A one-dimensional cluster ABC with contact forces

The real line holds one particle A of mass 4, one particle B of mass 1 and a fixed centre C. H = Σpᵢ²/2mᵢ + Σgᵢⱼδ(xᵢ − xⱼ) over three pairs (ħ = 1), where g(AB) = −1, g(AC) = −2 and g(BC) = −1. Is ABC stable, and where is the bottom E of its spectrum?

Decimal bounds, including those on the margin of stability, are rounded outwards (lower ones down, upper ones up). Percentages come from the printed bounds.

A pair of reduced mass μ has the cusp exp(−κ|x|), with κ = −μg: κ(AB) = 1 × 4/5 = 4/5, κ(AC) = 2 × 4 = 8 and κ(BC) = 1 × 1 = 1. So AB is bound at −½ × 4/5 × 1 = −2/5, AC is bound at −½ × 8 × 2 = −8 and BC is bound at −½ × 1 × 1 = −1/2.

Share each particle's kinetic energy equally among its attractive pairs (two for A, two for B), which then have reduced masses μ(AB) = 8/5, μ(AC) = 8 and μ(BC) = 2. That gives E ≥ −Σμg²/2 = −89/5 = −17.8000.

Barta: E is at least the least Hψ/ψ of any positive ψ. The product ψ of the three cusps cancels every δ, and decays in each gap at the rate a = Σκ of the pairs spanning it. With vᵢ = −∂ᵢ ln ψ/mᵢ, the three orderings up to reflection have
ordering | a | v | Hψ/ψ = −Σ½mv² | probability
ABC | 44/5, 9 | −11/5, −1/5, 0 | −242/25 − 1/50 = −97/10 | 9/98
ACB | 44/5, 9/5 | −11/5, 0, 9/5 | −242/25 − 81/50 = −113/10 | 45/98
BAC | 9/5, 9 | −9/5, −9/5, 0 | −81/50 − 162/25 = −81/10 | 22/49
The least value, in ACB, proves E ≥ −113/10 = −11.3000. The probabilities go as 1/Πa, and averaging gives E ≤ −4761/490 ≤ −9.7163.

The v need not be a gradient. Squaring ∂ᵢ + mᵢvᵢ proves E ≥ −max Σ½mv² whenever the separation speeds of two neighbours, before and after their exchange, add up to at least −2g: 2 for AB, 4 for AC and 2 for BC. The centre C keeps v = 0. The optimum rounds to this, with v reversed and negated in mirror images.
ordering | v | Σ½mv²
ABC | −2.2, −0.27, 0 | 9.71645
ACB | −2.04, 0, 1.73 | 9.81965
BAC | −2.03, −1.96, 0 | 9.74365
In ACB, for instance, AC has 2.04 + 1.96 = 4 with CAB and CB has 1.73 + 0.27 = 2 with ABC. Hence E ≥ −9.81965.

For an upper bound, let the rate in a gap depend freely on the two groups that it separates: a = 8.6 for A–BC, 1.8 for B–AC and 9.3 for C–AB.
ordering | probability | v | Σ½mv² | contacts Σga
ABC | 0.0914 | −2.15, −0.7, 0 | 9.490 | −8.6 − 9.3 = −17.9
ACB | 0.4721 | −2.15, 0, 1.8 | 10.87 | −17.2 − 1.8 = −19
BAC | 0.4365 | −1.8, −1.875, 0 | 8.651 | −1.8 − 18.6 = −20.4
The unrounded entries give E ≤ −9.7377, and sums of 3, 8 and 24 such functions give −9.7451, −9.7576 and −9.7592 (0.58 s).

Against E ≤ −9.7592, relative gaps are 82% for shared kinetic energy, 16% for Barta and 0.20% for the unrounded v, whose bound is −9.7788 (8 ms). Uncertified, the optimum's multipliers (and the trial state) give probability 0.497 (0.485) to ACB, 0.409 (0.422) to BAC and 0.094 (0.093) to ABC, while ⟨δ⟩ is 1.66 (1.62) for AB, 8.09 (8.09) for AC and 1.71 (1.72) for BC.

Thresholds are −8 for B + AC, −1/2 for A + BC and −2/5 for C + AB. So ABC is stable, by at least 1.7592 and at most 1.7788, against B + AC.